Onsager's bound for 80 fermions with four internal states around a charge 80

In atomic units and in the continuum, 80 fermions of unit mass, each with four internal states, around a fixed charge 80 have H = Σ (pᵢ²/2 − 80/rᵢ) + Σ 1/rᵢⱼ, with 3160 pairs. Bound the lowest energy E.

Final and intermediate bounds are rounded outwards (lower ones down, upper ones up), with their coefficients rounded in the safe direction. Gaps and percentages come from the printed numbers.

1. Bare shells. The repulsion is positive and can be dropped. The levels −3200/n², with 4n² places each, fill as 4, 16, 36, 24, so E ≥ −3200·(4 + 16/4 + 36/9 + 24/16) = −43200.

2. Screened shells. Let v = δ/(e^(δr) − 1). Lowering the centrifugal 1/r² to v² + δv makes −80v solvable (Eckart), with levels −(80/n − nδ/2)²/2 for all ℓ < n. Once n²δ ≥ 160 a level counts as 0, which is higher. Their filled sum is at least
S = −2(80 − δ/2)² − 8(40 − δ)² − 18(80/3 − 3δ/2)² = −38400 + 2240δ − 49δ², if δ ≥ 10, which unbinds n = 4 and leaves 24 of the 80 at zero energy.
A cloud with potential Q(1/r − v) turns p²/2 − 80/r into Q/80 of the screened operator plus 1 − Q/80 of the bare one, and each is filled separately.

3. One kernel for everything. The kernel w = 1/r − v has a positive Fourier transform (Mathieu's inequality), and w(0) = δ/2. So the w-energy of 80 unit charges and a central −Q, self-energies included, isn't negative: Σ 1/rᵢⱼ ≥ QΣ w(rᵢ) − (80 + Q²)δ/4. Here and below, the rows show the best Q from a scan of integers, and a few others.
Q = 40: E ≥ (1/2)S − (1/2)·43200 − (80/4 + 1600/4)δ ≥ −40800 + 700δ − 24.5δ², at least −35810 for δ = 14.
Q = 51: E ≥ (51/80)S − (29/80)·43200 − (80/4 + 2601/4)δ ≥ −40140 + 757.7δ − 31.24δ², at least −35550 for δ = 12.
Q = 80: E ≥ S − (80/4 + 6400/4)δ ≥ −38400 + 620δ − 49δ², at least −37100 for δ = 10.

4. Onsager's inequality. The kernel (1 − e^(−μr))/r < 1/r is positive definite, and completing its square about a potential u(r)/r with u(0) = 0 gives Σ 1/rᵢⱼ ≥ Σ u(rᵢ)/rᵢ − ½∫(u′² + u″²/μ²)dr − 40μ. For u = Q(1 − rv) the integral term is Q²(δ + δ³/(5μ²))(15 − π²)/36, and (15 − π²)/36 < 1/7. The best μ/δ is near (Q²/700)^(1/3).
Q = 40, μ = 1.3δ: E ≥ (1/2)S − (1/2)·43200 − (1600/7 + 1600/(35·1.3²) + 80·1.3/2)δ ≥ −40800 + 812.3δ − 24.5δ², at least −34080 for δ = 17.
Q = 60, μ = 1.7δ: E ≥ (3/4)S − (1/4)·43200 − (3600/7 + 3600/(35·1.7²) + 80·1.7/2)δ ≥ −39600 + 1062δ − 36.75δ², at least −31940 for δ = 14.
Q = 80, μ = 2.1δ: E ≥ S − (6400/7 + 6400/(35·2.1²) + 80·2.1/2)δ ≥ −38400 + 1200δ − 49δ², at least −31060 for δ = 12.

5. A trial state. For this bound, take the filling 1s⁴ 2p¹² 2s⁴ 3d²⁰ 3s⁴ 3p¹² 4f²⁴, which needn't be the atom's own. Average over determinants and drop exchange. By Newton's theorem each pair repels by at most ⟨1/r⟩ of its later member, so each subshell sees a point charge Z* and can be hydrogenic. Within a nodeless one there is a further factor 1 − C(4n, 2n)/16ⁿ, at most 5/8 for 1s, 0.73 for 2p, 0.78 for 3d and 0.81 for 4f. Some combination of hydrogenic 2p and 3p is orthogonal to the 2p already chosen, and serves as 3p with energy at most −Z*²/18; likewise for 2s and 3s.
1s⁴: Z* = 80 − 1.5·5/8 = 79.0625, energy −4·79.0625²/2 ≤ −12501
2p¹²: Z* = 80 − 4 − 5.5·0.73 = 71.985, energy −12·71.985²/8 ≤ −7772
2s⁴: Z* = 80 − 16 − 1.5 = 62.5, energy −4·62.5²/8 ≤ −1953
3d²⁰: Z* = 80 − 20 − 9.5·0.78 = 52.59, energy −20·52.59²/18 ≤ −3073
3s⁴: Z* = 80 − 40 − 1.5 = 38.5, energy −4·38.5²/18 ≤ −329
3p¹²: Z* = 80 − 44 − 5.5 = 30.5, energy −12·30.5²/18 ≤ −620
4f²⁴: Z* = 80 − 56 − 11.5·0.81 = 14.685, energy −24·14.685²/32 ≤ −161
The sum is −26409, and rounding up, E ≤ −26400.

Result: −31060 ≤ E ≤ −26400. Relative to the trial state's total binding, 26400, the gaps are 63.6% (no repulsion), 34.7% (Onsager, one kernel) and 17.7% (Onsager). Screening with Q = 80 closes 72.3% of the first gap.

Uncertified slack: at Q = 80 and δ = 12 the true one-particle levels are 1s⁴ −2738, 2s⁴ −392, 2p¹² −380, 3s⁴ −38, 3p¹² −29, 3d²⁰ −8.9, with 24 left near zero. They sum to about −17758, against S ≈ −18576, so step 2 loses 818. A numerical mean field with exchange gives −27873, which is 1473 below the trial bound. That leaves 2369 of the gap 4660 to Onsager's step and that estimate's own error.

Second case. 80 fermions of unit mass, each with four internal states, around a fixed charge 96 have H = Σ (pᵢ²/2 − 96/rᵢ) + Σ 1/rᵢⱼ, with 3160 pairs.

1. Bare shells. The levels −4608/n², with 4n² places each, fill as 4, 16, 36, 24, so E ≥ −4608·(4 + 16/4 + 36/9 + 24/16) ≥ −62210.

2. Screened shells. Their filled sum is at least
S = −2(96 − δ/2)² − 8(48 − δ)² − 18(32 − 3δ/2)² = −55296 + 2688δ − 49δ², if δ ≥ 12, which unbinds n = 4 and leaves 24 of the 80 at zero energy.

3. One kernel for everything.
Q = 40: E ≥ (5/12)S − (7/12)·62210 − (80/4 + 1600/4)δ ≥ −59330 + 700δ − 20.42δ², at least −53340 for δ = 17.
Q = 50: E ≥ (25/48)S − (23/48)·62210 − (80/4 + 2500/4)δ ≥ −58610 + 755δ − 25.53δ², at least −53030 for δ = 15.
Q = 80: E ≥ (5/6)S − (1/6)·62210 − (80/4 + 6400/4)δ ≥ −56450 + 620δ − 40.84δ², at least −54900 for δ = 12.

4. Onsager's inequality. The kernel (1 − e^(−μr))/r < 1/r is positive definite, and completing its square about a potential u(r)/r with u(0) = 0 gives Σ 1/rᵢⱼ ≥ Σ u(rᵢ)/rᵢ − ½∫(u′² + u″²/μ²)dr − 40μ. The best μ/δ is near (Q²/700)^(1/3).
Q = 40, μ = 1.3δ: E ≥ (5/12)S − (7/12)·62210 − (1600/7 + 1600/(35·1.3²) + 80·1.3/2)δ ≥ −59330 + 812.3δ − 20.42δ², at least −51260 for δ = 20.
Q = 60, μ = 1.7δ: E ≥ (5/8)S − (3/8)·62210 − (3600/7 + 3600/(35·1.7²) + 80·1.7/2)δ ≥ −57890 + 1062δ − 30.63δ², at least −48690 for δ = 17.
Q = 80, μ = 2.1δ: E ≥ (5/6)S − (1/6)·62210 − (6400/7 + 6400/(35·2.1²) + 80·2.1/2)δ ≥ −56450 + 1200δ − 40.84δ², at least −47640 for δ = 15.
Q = 90, μ = 2.3δ: E ≥ (15/16)S − (1/16)·62210 − (8100/7 + 8100/(35·2.3²) + 80·2.3/2)δ ≥ −55730 + 1227δ − 45.94δ², at least −47550 for δ = 13.

5. A trial state.
1s⁴: Z* = 96 − 1.5·5/8 = 95.0625, energy −4·95.0625²/2 ≤ −18073
2p¹²: Z* = 96 − 4 − 5.5·0.73 = 87.985, energy −12·87.985²/8 ≤ −11612
2s⁴: Z* = 96 − 16 − 1.5 = 78.5, energy −4·78.5²/8 ≤ −3081
3d²⁰: Z* = 96 − 20 − 9.5·0.78 = 68.59, energy −20·68.59²/18 ≤ −5227
3s⁴: Z* = 96 − 40 − 1.5 = 54.5, energy −4·54.5²/18 ≤ −660
3p¹²: Z* = 96 − 44 − 5.5 = 46.5, energy −12·46.5²/18 ≤ −1441
4f²⁴: Z* = 96 − 56 − 11.5·0.81 = 30.685, energy −24·30.685²/32 ≤ −706
The sum gives E ≤ −40800.

Result: −47550 ≤ E ≤ −40800. Relative to the trial state's total binding, 40800, the gaps are 52.5% (no repulsion), 30.0% (Onsager, one kernel) and 16.5% (Onsager). Screening with Q = 90 closes 68.5% of the first gap.

Uncertified slack: at Q = 90 and δ = 13 the true one-particle levels are 1s⁴ −4043, 2s⁴ −646, 2p¹² −633, 3s⁴ −104, 3p¹² −93, 3d²⁰ −70, 4s⁴ −8.4, 4p¹² −5.2, 5s⁴ −2.8, 5p⁴ −2.1. They sum to about −29400, against (15/16)S − (1/16)·62210 ≈ −30732, so step 2 loses 1332. A numerical mean field with exchange gives −42998, which is 2198 below the trial bound. That leaves 3220 of the gap 6750 to Onsager's step and that estimate's own error.